Six spin-polarized fermions on Haldane's sphere at 2l = 18 with dipolar repulsion

N = 6 spin-polarized fermions share the 19 orbitals of one Landau level on a sphere, a finite shell with l = 9. That is one flux quantum below the value 2l = (7/2) N − 2 of Jain's ν = 2/7 state. With n_m the number of pairs of angular momentum 2l − m (m odd), and Haldane's pseudopotentials V_m as coefficients,
H = 2.5296 n₁ + 0.3447 n₃ + 0.1653 n₅ + 0.1074 n₇ + 0.0807 n₉ + 0.0663 n₁₁ + 0.0579 n₁₃ + 0.0531 n₁₅ + 0.0507 n₁₇.
These are the rounded values for 10/r³ in the n = 0 Landau level, with r the chord in magnetic lengths ℓ and radius √9. There is no neutralizing background. Bound the ground-state energy E.

Bounds are rounded outwards (lower ones down, upper ones up), and the certificate's constant down. Gaps come from the printed numbers, and the shares of the excess are rounded to sum to 100%.

The 9 numbers n_m ≥ 0 sum to 15. Spread evenly over the pair states they give 9.64, the mean energy of all 27,132 states. The occupations 1000000111100000001 of the L_z orbitals give E ≤ 4.74. An unrestricted determinant (80 ms) gives E ≤ 3.59. The best vector in 920 occupation states (20 ms) gives E ≤ 2.50. Gaps to the best upper bound are given as shares of the 7.14 gained below that mean.

Minimizing ⟨H⟩ over mean n_m, under conditions that every state obeys, bounds E from below. The rank-k density multipole has the square G_k = 6 + 2 Σ R_k(m) n_m ≥ 0, where the 6j symbol in R_k(m) = 19(−1)^m{9 9 18−m; 9 9 k} makes it a polynomial in x = (18 − m)(19 − m)/180 − 1: R₁ = x, R₂ = (180 x² + x − 60)/119.
With G₁ alone, the minimum 1.81 has n₅ = 3.6 and n₇ = 11.4, where R₁ ≈ 0.011, −0.267 and G₁ = 0. Dually, with rounded multipliers, every V_m ≥ 0.1629 + 0.2084 R₁, and Σ R_k n_m ≥ −3, so E ≥ 15·0.1629 − 3·0.2084 ≥ 1.81.
With G₁ and G₂ alone, the minimum 2.10 has n₅ = 11.6, n₇ = 21/65 and n₁₇ = 40/13, where R₂ ≈ −0.504, −0.399, 0.967 and G₁ = G₂ = 0. Dually, again with rounded multipliers, every V_m ≥ 0.2058 + 0.2409 R₁ + 0.0859 R₂, so E ≥ 15·0.2058 − 3·0.3268 ≥ 2.10.
With G₁, …, G₃ alone, the minimum 2.11 has n₃ ≈ 0.00801, n₅ ≈ 11.75, n₁₅ ≈ 1.30 and n₁₇ = 33/17, where R₃ ≈ −0.424, −0.031, −0.628, −0.933 and G₁ = G₂ = G₃ = 0.
Each row gives the bound, and the multipole that its minimum violates most, both from unrounded n_m.
conditions | E ≥ | gap | worst multipole | time
G_k, k ≤ 1 | 1.81 | 9.7% | G₂ = −6.7 | <1 ms
G_k, k ≤ 2 | 2.10 | 5.6% | G₁₁ = −2.4 | <1 ms
G_k, k ≤ 3 | 2.11 | 5.5% | G₁₂ = −1.4 | <1 ms
G_k, k ≤ 4 | 2.11 | 5.5% | G₁₂ = −1.4 | <1 ms
G_k, k ≤ 5 | 2.11 | 5.5% | G₁₂ = −1.4 | <1 ms
G_k, k ≤ 6 | 2.11 | 5.5% | G₁₂ = −1.4 | <1 ms
G_k, k ≤ 8 | 2.11 | 5.5% | G₁₂ = −1.4 | <1 ms
G_k, k ≤ 10 | 2.11 | 5.5% | G₁₂ = −1.4 | 1 ms
G_k, k ≤ 12 | 2.16 | 4.8% | all ≥ 0 | 2 ms

A rounded certificate for the full linear program subtracts
0.204 G₁ + 0.093 G₂ + 0.019 G₁₁ + 0.021 G₁₂
from H, leaving the constant −2.0220 and pair energies ≥ 0.2785. So E ≥ 15·0.2785 − 2.0220 ≥ 2.15. The best trial state's excess of 0.35 over that sits, by unrounded values, in G₂ (24%), G₁₂ (18%), G₁₁ (18%), n₉ (15%), G₁ (8%) and n₁₁ (7%), with the other 10% in smaller terms. The unrounded certificate, which isn't printed, proves the stronger 2.16.

For cubic O, O†O + OO† has no three-body part, so it constrains the n_m too. Its positivity for O = a†a†a† (T1: 23 blocks up to 3×3, 30 ms) leaves the bound as it is. Adding O = a†a†a (T2: 27 blocks up to 9×9, 60 ms) gives 2.37 (gap 1.8%). In all, 2.37 ≤ E ≤ 2.50, with the lower bound from the run with T2, whose own certificate isn't printed.

The mean n_m at each optimum, and the structure factor from all the unrounded n_m (uncertified):
m | x | spread evenly | linear program | + T1, T2 | best trial
1 | 0.70 | 3.07 | 0 | 0.00 | 0.002
3 | 0.33 | 2.72 | 0.63 | 2.53 | 3.49
5 | 0.01 | 2.37 | 9.91 | 6.10 | 4.39
7 | −0.27 | 2.02 | 1.46 | 2.30 | 2.42
9 | −0.50 | 1.67 | 0 | 0.76 | 1.39
11 | −0.69 | 1.32 | 0 | 0.57 | 0.91
13 | −0.83 | 0.96 | 0 | 0.78 | 0.92
15 | −0.93 | 0.61 | 0.73 | 1.13 | 0.93
17 | −0.99 | 0.26 | 2.28 | 0.82 | 0.55
G_k/6 for k = 1, …, 12, linear program: 0, 0, 0.12, 3.11, 0.47, 0.59, 0.18, 2.04, 1.39, 1.03, 0, 0.
+ T1, T2: 0.00, 0.10, 0.46, 2.08, 0.99, 0.77, 0.82, 1.19, 1.05, 0.73, 0.43, 0.32.
Best trial: 0.02, 0.15, 0.59, 1.64, 1.15, 1.03, 0.92, 0.93, 0.83, 0.66, 0.53, 0.50.

Adding ⟨H⟩ ≤ 2.5 and extremizing each quantity proves that every ground state has ⟨n₁⟩ ≤ 0.07, 2.32 ≤ ⟨n₃⟩ ≤ 3.97, 5.76 ≤ ⟨G₄⟩ ≤ 14.15 and G₁ ≤ 0.607. As L(L + 1) = 90 G₁, its angular momentum is L ≤ 6, out of a possible 39.